Li₂⁵⁺ along a magnetic field of 2.4e8 T

Nuclei of charges 3 and 3 are fixed on the z axis at −0.3 and 0.3, at distances r₁ and r₂ from the electron. In atomic units the nonrelativistic electron has H = ½(p + A)² − 500 − 3/r₁ − 3/r₂, with A = 500(−y, x, 0), so B = 1000, and the lowest Landau level is at 0. In the 3D continuum, enclose E, the lowest level with L_z = 0.

Bounds, including those on constants and percentages, are rounded outwards (lower ones down, upper ones up), as are the least and greatest depths. Gaps and percentages come from the printed numbers.

A share 0.25 of p²/2 holds the united charge's level n = 1 at −18/0.25, and lowers the Landau level by 500(1 − √0.75) ≈ 67.0, so E ≥ −139.

The Landau level n costs 1000n. Let Vₙ(z) be the attraction's element between levels 0 and n. A unit charge at the origin has V₀ = √500·g, with ζ = √500·|z| and g = √π exp(ζ²) erfc ζ. That peaks at √(500π) ≤ 39.7, where (Vₙ/V₀)² = 1/4, 9/64 and 25/256 for n = 1, 2, 3, and falls as 1/|z| − 0.001/|z|³. On n ≥ 1, a computed matrix norm gives 1/r ≤ 1.61n√B, so the attraction uses at most 6·1.61/√1000 ≤ 0.31 of those levels' cost. Completing the square on them puts E between the lowest levels of the 1D wells V₀ (of all the nuclei) and
  W = V₀ + Y/0.69,  Y = Σ Vₙχₙ over all n ≥ 1.
Freezing z gives χₙ = Vₙ/(1000n), and Schur's test allows the smoothed χₙ = (1000n + ½p_z²)⁻¹Vₙ. The table's Y is summed from unrounded Vₙ.
z | axial attraction | V₀ | V₁ | V₂ | frozen Y | smoothed Y
0 | 20.0 | 19.8 | 0.209 | 0.0063 | 4.4e-5 | 4.7e-5
0.3 | ∞ | 124 | 59.5 | 45 | 6.2 | 3.1
0.31 | 305 | 98.9 | 36.7 | 23 | 1.8 | 1.4
0.32 | 155 | 81.4 | 23.6 | 13 | 0.67 | 0.68
0.34 | 79.7 | 59.2 | 10.8 | 4.2 | 0.13 | 0.17
0.38 | 41.9 | 37.7 | 3.17 | 0.70 | 0.010 | 0.016
0.5 | 18.8 | 18.4 | 0.333 | 0.020 | 1.1e-4 | 1.3e-4
1.1 | 5.89 | 5.89 | 0.00690 | 2.8e-5 | 4.8e-8 | 4.8e-8

The nodes of u″ = −q²u, q² = 2(depth + ε), count the levels below ε. Take ε = −51.7 with the frozen W's greatest depth in each step, and ε = −32.5 with V₀'s least. Start from u′(0) = 0, by symmetry, and carry q and u′/u unrounded.
z | greatest | q | final u′/u | least | q | final u′/u
0 to 0.18 | 29.8 | 6.62i | 5.50 | 19.7 | 5.06i | 3.65
0.18 to 0.23 | 42.8 | 4.22i | 5.02 | 29.7 | 2.37i | 3.33
0.23 to 0.26 | 60.1 | 4.10 | 3.92 | 42.6 | 4.49 | 2.47
0.26 to 0.28 | 82.8 | 7.89 | 2.47 | 59.7 | 7.38 | 1.31
0.28 to 0.293 | 110 | 10.8 | 0.913 | 81.6 | 9.91 | 0.0227
0.293 to 0.306 | 133 | 12.8 | −1.21 | 105 | 12.0 | −1.88
0.306 to 0.32 | 113 | 11.1 | −2.99 | 81.3 | 9.88 | −3.34
0.32 to 0.34 | 82.5 | 7.85 | −4.50 | 59 | 7.28 | −4.73
0.34 to 0.37 | 59.4 | 3.92 | −5.74 | 41.4 | 4.22 | −6.14
0.37 to 0.43 | 41.6 | 4.49i | −6.87 | 26 | 3.61i | −8.43
Beyond 0.43 the depths 26.1 and 0 add a node if u′/u < −7.16 and −8.06. With 0 and 1 nodes in z > 0, −51.7 ≤ E ≤ −32.5.

With fine steps, and χ₁ to χ_N smoothed and used in the trial f(z)(|0⟩ + Σχₙ|n⟩):
N | lower | upper | gap/binding | seconds
0 | −41.90 | −41.22 | 1.6% | 0.5
1 | −41.78 | −41.45 | 0.79% | 0.5
3 | −41.75 | −41.52 | 0.55% | 0.5
10 | −41.74 | −41.54 | 0.48% | 0.5
40 | −41.73 | −41.55 | 0.43% | 0.5
Relative gaps use the electron's binding energy at the best upper bound, 41.55, or about 1100 eV. The adiabatic approximation, which keeps V₀ alone, has its level between −41.23 and −41.22. So the fine steps account for a gap of at most 0.025%, and that approximation misses between 0.77% and 1.3% of the binding. The binding energy is overstated 3.3 times by the shared kinetic energy.

The adiabatic state has ⟨V₀⟩ ≈ 50.6 and √⟨z²⟩ ≈ 0.305 (uncertified), and rms distance from the axis √(2/1000) ≈ 0.0447.

At spacing R the nuclei repel with 9/R:
R | E from | to | total from | to
0.15 | −68.4 | −68.0 | −8.4 | −8.0
0.3 | −53.0 | −52.7 | −23.0 | −22.7
0.45 | −45.4 | −45.2 | −25.4 | −25.2
0.6 | −41.8 | −41.5 | −26.8 | −26.5
0.9 | −39.0 | −38.7 | −29.0 | −28.7
1.2 | −38.0 | −37.7 | −30.5 | −30.2
2.4 | −36.7 | −36.5 | −33.0 | −32.7
These points don't bracket a minimum. A lone Li²⁺ with L_z = 0 has its lowest level between −35.4 and −35.2, below every total here.